Two bosons and an impurity in a one-dimensional trap

Two identical bosons A of mass 3 and an atom B of mass 1 move on a continuous line, each in a harmonic trap with ħ = ω = 1. Pairs repel by gδ(x − x′), with g(AA) = 0.5 and g(AB) = 5. E is the lowest level of odd parity of the internal motion, without the centre of mass's ½.

Bounds are rounded outwards (lower ones down, upper ones up). Gaps come from the printed numbers.

In mass-scaled coordinates this is a plane oscillator, where a pair of reduced mass μ makes a δ line of strength γ = g√μ: 0.5√(3/2) = 0.61237 for AA and 5√(3/4) = 4.3301 for AB. Each ordering fills a wedge of angle φ, with cos²φ = (3/2) × (3/4)/3² = 1/8 (69.295°) for AAB and cos²φ = (3/4) × (3/4)/1² = 9/16 (41.410°) for ABA. Free levels are 2, 4, 4, 6, 6, 6, 8, 8, …, and hard cores on all three pairs give 1 + 180°/69.295° in AAB, so 2 ≤ E ≤ 3.598.

In the free state with (1, 0) quanta along and across AA, √π V = 0.61237 + 2 × 4.3301 × 1/8 ≈ 1.695, so first order estimates 2 + 1.695/√π = 2.956.

Weinstein weakens each line by letting it act on only n Hermite modes. With G their free resolvent, each negative eigenvalue of 1/γ + G(ε) is a level lifted above ε. Take ε = 2.51 and the mode x exp(−x²/2), which leaves 1.01 for the motion across. On one line G = Γ(−0.255)/2Γ(0.245) = −0.65227. Between lines whose directions differ by θ, √π G = Σⱼ C(2j, j) 4⁻ʲ cos²ʲ⁻¹θ (cos²θ − 2j sin²θ)/(2j + 2 − ε):
AA and AB, θ = 69.295°: √(1/8) × [−1/0.51 − (13/16)/1.49 − (81/512)/3.49 − (205/8192)/5.49 − 0.00367/7.49 + …], so the whole series gives G = −0.50995
AB and the other AB, θ = 180° − 41.410°: −√(9/16) × [−1/0.51 − (5/32)/1.49 − (513/2048)/3.49 − 0.204/5.49 − 0.143/7.49 + …], so G = 0.93710.
On AA and the normalized sum of the AB modes (whose coupling to AA gains √2), 1/γ + G = [[1.63299 − 0.65227, −0.72118], [−0.72118, 0.23094 − 0.65227 + 0.93710]], with eigenvalues −0.0095 and 1.51. Of one free level under 2.51, none can stay, so E ≥ 2.51. At 2.56, [[1.088, −0.677], [−0.677, 0.551]] lifts zero of one, too few.

Rayleigh–Ritz with polynomials in each wedge's polar coordinates gives upper bounds. Gaps are relative to the shift from 2, about 0.519.
n | trial functions | lower | upper | gap | time
1 | 4 | 2.514 | 2.590 | 15% | 60 ms
2 | 12 | 2.5180 | 2.5203 | 0.44% | 70 ms
4 | 40 | 2.51876 | 2.51898 | 0.042% | 70 ms
8 | 84 | 2.518911 | 2.518956 | 0.0087% | 90 ms
16 | 180 | 2.5189437 | 2.5189530 | 0.0018% | 0.21 s
32 | 288 | 2.5189509 | 2.5189529 | 0.00039% | 0.54 s
So 2.5189509 ≤ E ≤ 2.5189529. Eight modes give 2.198 without AA (whose trial ⟨V⟩ is 0.257) and 2.274 without AB (whose trial ⟨V⟩ is 0.075).

The same methods enclose the other low levels of this symmetry.
level | free | bounds (lower at n = 8) | all cores hard
second | 4 | [4.46315, 4.46328] | 3 + 180°/69.295° ≈ 5.598 in AAB
third | 4 | [4.936567, 4.936569] | 1 + 360°/69.295° ≈ 6.195 in AAB
fourth | 6 | [6.42552, 6.42577] | 5 + 180°/69.295° ≈ 7.598 in AAB
fifth | 6 | [6.899088, 6.899096] | 3 + 360°/69.295° ≈ 8.195 in AAB
sixth | 6 | [7.353264, 7.353268] | 1 + 540°/69.295° ≈ 8.793 in AAB

Scaling all couplings:
g(AA), g(AB) | lower at n = 16 | upper
0.05, 0.5 | 2.0857677 | 2.0857678
0.25, 2.5 | 2.3225056 | 2.3225085
1, 10 | 2.777635 | 2.777653
5, 50 | 3.342585 | 3.342600